Lower bounds from smaller clusters, for p p p̄ μ⁻

Four point charges move in continuous three-dimensional space, with H = Σ pᵢ²/2mᵢ + Σᵢ<ⱼ qᵢqⱼ/rᵢⱼ and ħ = 1. Particles 1 to 4 are p, p, p̄, μ⁻, with charges +1, +1, −1, −1 and masses 8.88, 8.88, 8.88, 1 in muon masses, so that energies are in muonic hartree. Only Coulomb forces act, and nothing decays. E is the bottom of the spectrum, at zero total momentum, with identical particles symmetric in space. Labels such as 13 name groups of particles. Bound E by splitting H.

Bounds are rounded outwards (lower ones down, upper ones up). Gaps, and percentages of them, come from the printed numbers.

If H is split into pieces, E is at least the sum of their ground energies. An attraction −g/r with kinetic energy νk²/2, where the momentum k is conjugate to the separation, has the ground energy −g²/(2ν). An isolated pair has ν = 1/mᵢ + 1/mⱼ:
attracting pairs | g | ν | energy alone
13, 23 | 1 | 1/8.88 + 1/8.88 | −2.22
14, 24 | 1 | 1/8.88 + 1 | −0.4494

Drop the repulsions (12, 34) and divide each particle's kinetic energy equally among its attractions. Rounded down, the pairs get ν₁₃ = ν₂₃ = 0.1126; ν₁₄ = ν₂₄ = 0.5563, so E ≥ −½[2 × 1/0.1126 + 2 × 1/0.5563] ≥ −10.6786. Better, particle 1 gives all to 13; 2 gives all to 23; 3 gives 0.5 to 13 and 0.5 to 23; 4 gives 0.5 to 14 and 0.5 to 24. Then ν₁₃ = ν₂₃ = 0.1689; ν₁₄ = ν₂₄ = 0.5, and E ≥ −½[2 × 1/0.1689 + 2 × 1/0.5] ≥ −7.9207.

At zero total momentum p₁ can be eliminated, and any combination Σcₙpₙ with cⱼ − cᵢ = 1 (and c₁ = 0) is conjugate to the separation of i and j. A semidefinite program picks
k₁₃ = 0.722p₂ + p₃ + 0.5p₄, ν₁₃ = 0.206
k₁₄ = 0.093p₂ + 0.064p₃ + p₄, ν₁₄ = 0.576
k₂₃ = −0.722p₂ + 0.278p₃ − 0.222p₄, ν₂₃ = 0.206
k₂₄ = −0.093p₂ − 0.028p₃ + 0.907p₄, ν₂₄ = 0.576
To three decimals, Σνk² is 0.225p₂² + 0.225p₃² + 1.111p₄² + 0.225p₂·p₃ + 0.225p₂·p₄ + 0.225p₃·p₄, and twice the kinetic energy is 0.225p₂² + 0.225p₃² + 1.113p₄² + 0.225p₂·p₃ + 0.225p₂·p₄ + 0.225p₃·p₄. Unrounded, the latter minus the former is positive semidefinite. So E ≥ −½[2 × 1/0.206 + 2 × 1/0.576] ≥ −6.5905.

A triple can also keep part of a repulsion. Each takes a positive part of the kinetic form, which fixes its three ν (rounded here, with their shares of the isolated values; the rest of each is spent in triples that lack that pair). Its energy is at least inf (hφ)/φ for its Hamiltonian h and any φ > 0 (Barta). Here log φ is a polynomial of 255 terms in compactified distances, and Bernstein expansions verify the infimum. With optimized shares:
134 (and likewise 234): potential −0.23/r₁₃ − 0.64/r₁₄ + 0.5/r₃₄, with ν₁₃ = 0.05950 (26%), ν₁₄ = 0.41239 (37%), ν₃₄ = 0.20737 (19%). Its pair 14 alone would have −0.4966, and the triple is above −0.50137.
123: potential −0.77/r₁₃ − 0.77/r₂₃ + 0.85/r₁₂, with ν₁₃ = 0.1650 (73%), ν₂₃ = 0.1650 (73%), ν₁₂ = 0.0861 (38%). Its pair 13 alone would have −1.797, and the triple is above −1.81871.
124: potential −0.36/r₁₄ − 0.36/r₂₄ + 0.15/r₁₂, with ν₁₄ = 0.4908 (44%), ν₂₄ = 0.4908 (44%), ν₁₂ < 0.0001. Its pair 14 alone would have −0.1320, and the triple is above −0.27448.
So E ≥ −2 × 0.50137 − 1.81871 − 0.27448 ≥ −3.0960.

Alternatively, keep all six forces. At each distance R of its nuclei, a hydrogen molecule's electrons lie above the clamped curve W(R), which includes 1/R and is bounded below separately. Let −ε(s) be the resulting lower bound on the nuclear motion sk²/2 + W, so that ε(0) = 1.1746. Let 3 and 4 play the molecule's electrons, with an inverse mass of at least a = 0.1126, and keep only the relative motion of 1 and 2, whose inverse masses, rounded down, add up to ν = 0.2252. Scaling gives s = ν/a ≥ 2, and E ≥ −ε/a = −1.0118/0.1126 ≥ −8.9858. Better, give a share θ of the whole potential to this molecule, with a = 0.1126, and the rest to a second, of opposite charges, in which 1 and 2 play the electrons, with inverse mass b = 0.1103. What is left lets the nuclei vibrate with s = (0.2252 − 2b)/a ≥ 0.04 and (1.1126 − 2a)/b ≥ 8. So E ≥ −1.1181θ²/a − 1.0118(1 − θ)²/b, whose maximum, near θ = 0.480, is at least −4.7683. The value ε = 1.0118 isn't set by the well, but is all that is proved about W beyond R = 170.

From above, 200 correlated Gaussians give E ≤ −2.7810, in ball arithmetic. Relative to that energy:
pieces | E ≥ | gap | seconds
pairs, equal shares | −10.6786 | 284% | –
pairs, tuned shares | −7.9207 | 185% | –
pairs, mixed momenta | −6.5905 | 137% | 0.04
triples | −3.0960 | 11% | 93
one hydrogen molecule | −8.9858 | 223% | –
two hydrogen molecules | −4.7683 | 71% | –
Thus −3.0960 ≤ E ≤ −2.7810, from the row for triples. Triples close 92% of the gap that pairs leave.

The rest is uncertified. The triples' own trial energies add up to −3.0577, so up to about 12% of their gap comes from bounding them, and the rest from the splitting. With the repulsions dropped, the best triples would give about −6.45. In the Gaussian state the repulsion is 1.42 (12) and 0.759 (34), or 57% of the pairs' gap of 3.8095. Each triple's mean in that state exceeds its bound. The last column is the loss, relative to |E|, of the best splitting without that triple and its copies.
triple | mean | excess, over all copies | loss without it
134 (×2) | −0.41010 | 0.18254 | 29%
123 | −1.77713 | 0.04158 | 66%
124 | −0.18370 | 0.09078 | 6.0%

The relaxations' optimal ⟨1/r⟩, beside the Gaussian state's:
pairs | coupling | pairs' optimum | triples' optimum | Gaussians
12 | +1 | dropped | 0.80 | 1.42
13, 23 | −1 | 4.85 | 2.8 | 3.04
14, 24 | −1 | 1.74 | 0.91 | 0.830
34 | +1 | dropped | 0.44 | 0.759